Ground-state conditions that use the Hamiltonian: 7 electrons in 7 orbitals of the cyclohexadienyl radical with its C4–H10 bond stretched to 2.30 Å

The cyclohexadienyl radical (C₆H₇, SMILES C1=C[CH]C=CC1, with its heavy atoms numbered from the left), with its C4–H10 bond stretched from 1.08 to 2.30 Å. Bond lengths in Å: C1–C2, C4–C5 1.36. We keep 7 electrons in 7 atom-centred combinations of ROHF/6-31G orbitals of the doublet, and freeze the other 36. They are 1 = sp(C4→H10), 2 = s(H10), 3 = p(C1), 4 = p(C2), 5 = p(C4), 6 = p(C5), 7 = p(C3).

H = Σ h_pq E_pq + ½ Σ (pq|rs)(E_pq E_rs − δ_qr E_ps), where E_pq = a_p†a_q + b_p†b_q, and a and b annihilate up and down electrons. Our bounds are for this finite model, defined by these rounded integrals, with h_pq = h_qp, (pq|rs) = (qp|rs) = (rs|pq) and all others zero. All energies are in millihartree.
h11 = −2117, h22 = −1507, h33 = −1505, h44 = −1672, h55 = −2082, h66 = −1692, h77 = −1827, h12 = −57, h34 = −140, h35 = −11, h36 = 23, h37 = −5, h45 = 8, h46 = −12, h47 = −129, h56 = −132, h57 = −127, h67 = −7
(11|11) = 642, (11|22) = 283, (11|33) = 165, (11|44) = 191, (11|55) = 554, (11|66) = 299, (11|77) = 292, (22|22) = 610, (22|33) = 106, (22|44) = 119, (22|55) = 232, (22|66) = 168, (22|77) = 167, (33|33) = 589, (33|44) = 326, (33|55) = 178, (33|66) = 201, (33|77) = 203, (44|44) = 626, (44|55) = 203, (44|66) = 178, (44|77) = 316, (55|55) = 634, (55|66) = 326, (55|77) = 317, (66|66) = 591, (66|77) = 203, (77|77) = 595
(12|12) = 8, (15|15) = 44, (16|16) = 2, (17|17) = 2, (25|25) = 1, (26|26) = 1, (34|34) = 6, (36|36) = 1, (37|37) = 1, (47|47) = 4, (56|56) = 5, (57|57) = 4, (67|67) = 1
(11|12) = −17, (11|34) = −1, (11|35) = −1, (11|36) = −2, (11|37) = 3, (11|47) = −2, (11|56) = −13, (11|57) = −8, (11|67) = 5, (22|12) = −10, (22|36) = −1, (22|37) = 1, (22|47) = −1, (22|56) = −2, (22|57) = −1, (22|67) = 1, (33|12) = −3, (33|34) = −11, (33|36) = −7, (33|37) = 10, (33|45) = 1, (33|46) = 1, (33|47) = −4, (33|57) = 1, (33|67) = 1, (44|12) = −4, (44|34) = −14, (44|36) = −2, (44|37) = 6, (44|46) = −1, (44|47) = −6, (44|57) = −2, (44|67) = 4, (55|12) = −21, (55|34) = −1, (55|35) = −1, (55|36) = −2, (55|37) = 4, (55|47) = −2, (55|56) = −12, (55|57) = −6, (55|67) = 5, (66|12) = −8, (66|35) = 1, (66|36) = −7, (66|37) = 1, (66|45) = 1, (66|56) = −10, (66|57) = −4, (66|67) = 10, (77|12) = −6, (77|34) = −5, (77|35) = −1, (77|37) = 10, (77|46) = −1, (77|47) = −4, (77|56) = −5, (77|57) = −4, (77|67) = 10
(12|56) = 1, (12|57) = 1, (15|16) = −3, (15|17) = −3, (15|25) = −1, (34|37) = −1, (56|67) = −1, (57|67) = −1

We want to raise a lower bound on the energy E of the lowest doublet by using that it is an eigenstate, and not just any state. The variational 2-RDM (two-electron reduced density matrix) lower bound, or bootstrap, is a semidefinite program. Its unknowns are the one- and two-body moments (expectation values), and it minimizes ⟨H⟩ under conditions that the true state meets. The moments that it finds, the minimizer, need not be those of any state. They can be taken real, and averaged over spin rotations and the changes of orbitals' signs that leave H unchanged. For an open shell, averaging over rotations makes the program smaller but the bound weaker. They obey the sum rules ⟨N⟩ = 7, ⟨E_pq N⟩ = 7⟨E_pq⟩ and ⟨S²⟩ = ¾. The usual conditions are ⟨O†O⟩ ≥ 0 for every O that removes two electrons (the P condition), adds two (Q) or moves one (G), and each splits into a singlet and a triplet block by the spin of O. We first tried the removal and attachment conditions below on top of P, Q and G, with thresholds just under the exact ones, but together they closed under 1% of the gap. So, to give them more to do, we start with P alone. At each step we try further conditions, going on to larger ones, up to a limit, if none gains much. We shortlist them by their results, and from that list keep the cheapest that gains at least half as much as the best.

For orbital 1, say, α1 = a1†a1, β1 = b1†b1, α1′ = 1 − α1, n1 = E11, q1 = n1 − 1, S1 is its spin, and s1 projects on single occupation. A configuration lists the number of electrons in each orbital. The upper bound comes from a trial state, here the lowest doublet eigenvector, at −8041.171. Its main configurations, with their weights rounded down, are 1111111 31.0%, 1102111 6.0%, 1111021 5.6%, 1111201 5.4%, 1120111 5.3%, 0211111 4.9%. Numbers are computed in floating point unless they are called proved. Proved bounds are rounded outwards. Unproved energies and gains can be off by 1 in their last digit, as we round them so that they add up. Working uses the printed numbers, an expectation value given without working uses the unrounded moments, and a 0 may be a small number rounded.

If O takes the state into sectors whose energies are all at least E + Δ, then ⟨O†[H, O]⟩ ≥ Δ⟨O†O⟩. With O a combination of single annihilators (removal) or creators (attachment), this is a matrix condition on the two-body moments, as in the extended Koopmans theorem.

We need proved thresholds Δ. The trial state proves E ≤ −8041.170, and P, Q and G prove these bounds on the neighbouring sectors, all rounded outwards.
Removing an electron gives a singlet, at least −7800.174, or a triplet, at least −7766.105. So removal energies are at least −7800.174 − (−8041.170) ≥ 240.
Adding an electron gives a singlet, at least −7974.610, or a triplet, at least −7931.894. So attachment energies are at least −7974.610 − (−8041.170) ≥ 66.

Step 1. P alone gives −9897.965, which leaves a gap of 1856.794. We show a few of the moments, rounded, in units of 10⁻³. We mostly pick ones that differ a lot from the trial state's, or that a test below depends on.
moment | meaning | trial state | minimizer
q1 | excess electrons in sp(C4→H10) | −52 | 2082
q4 | excess electrons in p(C2) | 13 | 1022
s6 | p(C5) singly occupied | 733 | 0
q1q4 | excess electrons in sp(C4→H10) times excess electrons in p(C2) | 1 | 6498
q3q4 | excess electrons in p(C1) times excess electrons in p(C2) | −231 | −2352
q5q6 | excess electrons in p(C4) times excess electrons in p(C5) | −230 | 995
E43 | an electron from p(C1) to p(C2) | 777 | 1637
Against the trial state, the minimizer changes the terms of H that move no electrons by −1983.17. Among the others, it saves most on moving an electron from p(C1) to p(C2) (−227.85).

The largest Δ at which each condition holds in the trial state is 301 for removal and 126 for attachment, and in the minimizer 706 and −133. That leaves out the eigenvectors of the right-hand side's matrix with eigenvalues under 0.0001.

At each step we search separately for broken removal and attachment inequalities, and reserve up to two numbered tests for them in this step, and up to one in each later step, even if other kinds of test promise more. To find the other numbered tests, we scan thousands of simple inequalities at the minimizer, and pick a few that it breaks, favouring short ones with a large estimated gain.

(1) This tests the energy of adding an electron to p(C5), with O = a6†. We write out the commutator's largest terms, with the moments as plain numbers, and add the others last.
⟨O†[H, O]⟩ = ⟨149 q1 − 149 q1q6 + 161.75 q5 − 161 − 161.75 q5q6 + 161 q6 − 89 q4q6 + …⟩ = 149(2.0823) − 149(−2.0823) + 161.75(−0.9955) − 161 − 161.75(0.9952) + 161(−0.9998) − 89(−1.0222) + (−130.7) ≈ −63.16
⟨O†O⟩ = ⟨½ − ½ q6⟩ = 0.9999
With Δ = 66, ⟨O†[H, O]⟩ − Δ⟨O†O⟩ = −63.16 − 66(0.9999) ≈ −129.15, which is impossible. The trial state gives 103.96. Mixing in 129.15/233.11 ≈ 55% of the trial state would repair it, so alone it can close at most that much of the gap.

(2) X = q3 + q4 − 1, the electrons in p(C1) and p(C2) less 3, takes integer values, so X² ≥ X.
⟨X⟩ = ⟨q3 + q4 − 1⟩ = 330 + 1022 − 1000 = 352
⟨X²⟩ = ⟨3 − 2 q3 − 2 q4 − s3 − s4 + 2 q3q4⟩ = 3000 − 2(330) − 2(1022) − 1330 − 2022 + 2(−2352) = −7760
⟨½X(X − 1)⟩ = ½(−7760) − ½(352) = −4056, which is impossible. The trial state gives 1079.

Erdahl's T1 condition is ⟨O†O + OO†⟩ ≥ 0 for any sum O of products of three annihilators. The three-body terms cancel. Braces limit O to some orbitals. We can ask that a few orbitals have a positive reduced density matrix, with only the electron numbers and spins that the other orbitals can complete. Its higher moments are new unknowns, shared with any other condition on those orbitals.
A condition's cost is its number of Lagrange multipliers: one for an equation or inequality, and r(r + 1)/2 for each spin block with r rows, which makes 3724 for P, Q and G. Its least eigenvalue is that of its matrix at the current minimizer, in the moments' units, with a row for each distinct product of operators. Its gain is the rise in the bound when we add it and solve again. A density matrix has a row for each allowed state. Higher moments are chosen to make the least eigenvalue as large as possible, even where kept conditions share them.
To search for good orbitals for a type of condition, we estimate the gains of many choices, solve with up to three of the most promising, and list the best. Other candidates may just take the orbitals of a numbered test. In all we solve with 14 conditions, and list 10.
condition | cost | least eigenvalue | gain
(1) alone | 1 | – | 64.601
density matrix of {3,4} | 15 | −588 | 663.457
attachment energies ≥ 66 | 28 | – | 172.923
removal energies ≥ 240 | 28 | – | 0.000
density matrix of {3,4,7} | 105 | −156 | 879.807
T1 on {2,3,4,7} | 220 | −2489 | 1151.484
triplet Q | 231 | −750 | 938.550
singlet Q | 406 | −2487 | 1260.944
singlet G | 1225 | −8716 | 1808.895
triplet G | 1225 | −4234 | 1149.143
We keep T1 on {2,3,4,7}, and the gap falls to 705.310.

Step 2.
moment | meaning | trial state | minimizer
q1 | excess electrons in sp(C4→H10) | −52 | 850
q1q6 | excess electrons in sp(C4→H10) times excess electrons in p(C5) | 16 | 2634
S1·S3 | spin correlation of sp(C4→H10) and p(C1) | −10 | −906
S1·S6 | spin correlation of sp(C4→H10) and p(C5) | −43 | 909
E21 | an electron from sp(C4→H10) to s(H10) | 793 | 1232

(3) This tests the energy of removing an electron from p(C2), p(C4) and p(C5), with O = −b4 − b5 + 3 b6.
⟨O†[H, O]⟩ = ⟨2674.5 s6 − 1358.25 q1q6 − 2066.75 + 741.5 E64q1 − 1737 q1 − 1634.5 q5q6 + 1344.5 E65q1 + …⟩ = 2674.5(1.3932) − 1358.25(2.634) − 2066.75 + 741.5(2.3203) − 1737(0.85) − 1634.5(−0.7843) + 1344.5(0.8898) + (−666.35) ≈ 137.71
⟨O†O⟩ = ⟨11/2 + ½ q4 + ½ q5 + (9/2) q6 + E54 − 3 E64 − 3 E65⟩ = 2.4123
With Δ = 240, ⟨O†[H, O]⟩ − Δ⟨O†O⟩ = 137.71 − 240(2.4123) ≈ −441.24, which is impossible. The trial state gives 503.62. So alone it can close at most 441.24/944.86 ≈ 47% of the gap.

(4) An odd number of electrons in s(H10), p(C5) and p(C3) leaves a net spin. With Y = 2 q1 + q2 − q6 + q7 and T = S2 − S6 − S7, Y + 2Tz is odd, so its square is at least 1, and averaging over rotations gives 3Y² + 4T² ≥ 3.
⟨Y²⟩ = ⟨7 − 4 s1 − s2 − s6 − s7 + 4 q1q2 − 4 q1q6 + 4 q1q7 − 2 q2q6 + 2 q2q7 − 2 q6q7⟩ = 7000 − 4(1850) − 980 − 1393 − 489 + 4(−1830) − 4(2634) + 4(−574) − 2(636) + 2(−20) − 2(47) = −24820
⟨T²⟩ = ⟨¾ s2 + ¾ s6 + ¾ s7 − 2 S2·S6 − 2 S2·S7 + 2 S6·S7⟩ = ¾(980) + ¾(1393) + ¾(489) − 2(353) − 2(72) + 2(−702) = −107.5
⟨3Y² + 4T² − 3⟩ = 3(−24820) + 4(−107.5) − 3000 = −77890, which is impossible. The trial state gives 6420.

The stability condition is ⟨[O†, [H, O]]⟩ ≥ 0 for every combination O of the E_pq, which keeps N and S and so can't lower the energy.
We solve with 15 conditions, and list 11.
condition | cost | least eigenvalue | gain
(4) alone | 1 | – | 115.353
(3) alone | 1 | – | 7.186
density matrix of {1,2} | 15 | −444 | 147.851
attachment energies ≥ 66 | 28 | – | 28.319
removal energies ≥ 240 | 28 | – | 11.814
T1 on {3,4,5,6} | 220 | −1468 | 245.634
triplet Q | 231 | −893 | 266.610
singlet Q | 406 | −1722 | 413.288
triplet G | 1225 | −2048 | 425.533
singlet G | 1225 | −5155 | 665.690
stability condition | 1225 | – | 16.753
The last addition has raised the gain of removal energies ≥ 240 from 0.000 to 11.814. We keep singlet Q, and the gap falls to 292.022.

Step 3.
moment | meaning | trial state | minimizer
q1q3 | excess electrons in sp(C4→H10) times excess electrons in p(C1) | 4 | 1430
q3q6 | excess electrons in p(C1) times excess electrons in p(C5) | −17 | −869
S1·S3 | spin correlation of sp(C4→H10) and p(C1) | −10 | 442
E75 | an electron from p(C4) to p(C3) | 464 | 617
E75q1 | an electron from p(C4) to p(C3), times excess electrons in sp(C4→H10) | −24 | −482

(5) X = −2 q3 − q4 − q6 takes integer values, so X² ≥ X.
⟨X⟩ = ⟨−2 q3 − q4 − q6⟩ = −2(−21) − (−58) − 31 = 69
⟨X²⟩ = ⟨6 − 4 s3 − s4 − s6 + 4 q3q4 + 4 q3q6 + 2 q4q6⟩ = 6000 − 4(743) − 684 − 840 + 4(−215) + 4(−869) + 2(−655) = −4142
⟨½X(X − 1)⟩ = ½(−4142) − ½(69) = −2105.5, which is impossible. The trial state gives 335.

(6) This tests the amplitude for moving an electron from p(C4) to p(C3) with the T1 operators u = a1b1a5 and v = a1b1a7, writing (u,v) for ⟨u†v + vu†⟩.
(u,u) = ⟨α1β1α5 + α1′β1′α5′⟩ = ⟨½ − ½ s1 + ½ q1q5⟩ = 500 − ½(915) + ½(−913) = −414, which is already impossible
(v,v) = ⟨α1β1α7 + α1′β1′α7′⟩ = ⟨½ − ½ s1 + ½ q1q7⟩ = 500 − ½(915) + ½(−652) = −283.5, which is already impossible
(u,v) = ⟨−a7†a5 + a7†a5α1 + a7†a5β1⟩ = ⟨½ E75q1⟩ = ½(−482) = −241
For O = u + v, (O,O) = −414 + (−283.5) + 2(−241) = −1179.5, which is impossible. The trial state gives 171.

We solve with 12 conditions, and list 9.
condition | cost | least eigenvalue | gain
(6) with any coefficients | 3 | −598 | 100.532
attachment energies ≥ 66 | 28 | – | 0.000
removal energies ≥ 240 | 28 | – | 1.445
T1 on {1,5,7} | 37 | −598 | 112.225
density matrix of {3,4,6} | 105 | −41 | 110.024
density matrix of {1,5,7} | 105 | −41 | 124.684
triplet Q | 231 | −631 | 122.177
triplet G | 1225 | −585 | 93.995
singlet G | 1225 | −1463 | 260.903
The last addition has cut the gain of attachment energies ≥ 66 from 28.319 to 0.000. We keep singlet G, and the gap falls to 31.119.

Step 4.
moment | meaning | trial state | minimizer
S1·S3 | spin correlation of sp(C4→H10) and p(C1) | −10 | 38
S5·S6 | spin correlation of p(C4) and p(C5) | −398 | −448
S5·S7 | spin correlation of p(C4) and p(C3) | −174 | −296
E74 | an electron from p(C2) to p(C3) | 471 | 478
E75 | an electron from p(C4) to p(C3) | 464 | 523
Against the trial state, the minimizer changes the terms of H that move no electrons by −30.05. Among the others, it saves most on moving an electron from p(C4) to p(C3) (−17.31).

(7) An odd number of electrons in p(C4), p(C5) and p(C3) leaves a net spin. With Y = q5 + q6 + q7 and T = S5 + S6 + S7, Y + 2Tz is odd, so 3Y² + 4T² ≥ 3.
⟨Y²⟩ = ⟨3 − s5 − s6 − s7 + 2 q5q6 + 2 q5q7 + 2 q6q7⟩ = 3000 − 690 − 767 − 771 + 2(−193) + 2(−104) + 2(−8) = 162
⟨T²⟩ = ⟨¾ s5 + ¾ s6 + ¾ s7 + 2 S5·S6 + 2 S5·S7 + 2 S6·S7⟩ = ¾(690) + ¾(767) + ¾(771) + 2(−448) + 2(−296) + 2(92) = 367
⟨3Y² + 4T² − 3⟩ = 3(162) + 4(367) − 3000 = −1046, which is impossible. The trial state gives 126.

We solve with 12 conditions, and list 8.
condition | cost | least eigenvalue | gain
attachment energies ≥ 66 | 28 | – | 0.000
removal energies ≥ 240 | 28 | – | 0.000
(7) for every choice of orbitals | 35 | – | 4.900
density matrix of {1,5,7} | 105 | 1.2 | 0.000
density matrix of {5,6,7} | 105 | −5.0 | 8.849
T1 on {4,5,6,7} | 220 | −49 | 6.980
triplet Q | 231 | −27 | 4.452
triplet G | 1225 | −72 | 16.446
We keep the density matrix of {5,6,7}, and the gap falls to 22.270.

Step 5.
moment | meaning | trial state | minimizer
s2 | s(H10) singly occupied | 795 | 788
S1·S2 | spin correlation of sp(C4→H10) and s(H10) | −591 | −627
S1·S5 | spin correlation of sp(C4→H10) and p(C4) | 39 | 104
S3·S5 | spin correlation of p(C1) and p(C4) | −45 | −107
E74 | an electron from p(C2) to p(C3) | 471 | 513

(8) The spin of sp(C4→H10) can couple to s(H10) only while that holds one electron, and S1·S2 is −¾ in a singlet and ¼ in a triplet. So S1·S2 ≥ −¾ s2.
⟨¾ s2 + S1·S2⟩ = ¾(788) + (−627) = −36, which is impossible. The trial state gives 5.

We solve with 12 conditions, and list 8.
condition | cost | least eigenvalue | gain
(8) alone | 1 | – | 1.409
density matrix of {1,2} | 15 | −9.7 | 2.101
attachment energies ≥ 66 | 28 | – | 0.000
removal energies ≥ 240 | 28 | – | 0.000
density matrix of {1,2,5} | 105 | −4.2 | 6.001
T1 on {1,2,5,7} | 220 | −32 | 4.026
triplet Q | 231 | −23 | 2.411
triplet G | 1225 | −62 | 9.827
We keep the density matrix of {1,2,5}, and the gap falls to 16.269.

How much does the threshold matter? The least attachment energy, from the sectors' lowest eigenvalues, is 82.3. We impose the attachment condition with several thresholds, valid or not.
Δ | bound at the start | with our other additions
16 | −9798.496 | −8057.440
66 | −9725.042 | −8057.440
131 | −9628.786 | −8056.998
156 | −9591.030 | −8047.652
226 | −9485.458 | over 100 above the trial state
From Δ = 226 on, a result lies above the trial state's −8041.171. So a threshold that is only guessed can give a false bound.

T2 is like T1, but for products of a creator followed by two annihilators. T2′ extends T2 by letting each of its two squares add its own single annihilators, on any of the same orbitals, to O.
Our five additions cost 2061. Leaving out each addition in turn would lose 8.774, 2.134, 64.302, 11.883 and 6.001. For comparison, P, Q and G leave 14.892 alone, or 0.822 with all of T2′.

For the member of the multiplet with Sz = S, which S₊ annihilates, instead of the average over rotations, P, Q and G alone would cost 10675 and leave an energy gap of 7.739.

For the conditions that we kept, the Lagrange multipliers write H as a constant plus terms with nonnegative expectation values (a sum-of-squares certificate, too long to print). Rounding them and the trial state, checking in exact arithmetic and rounding the result outwards proves −8057.441 ≤ E ≤ −8041.170.
Evaluating the certificate in the trial state shows where the remaining gap is, rounded so as to add up: 3.510 in P, 1.945 in T1 on {2,3,4,7}, 1.268 in singlet Q, 4.990 in singlet G, 3.180 in the density matrix of {5,6,7} and 1.376 in the density matrix of {1,2,5}.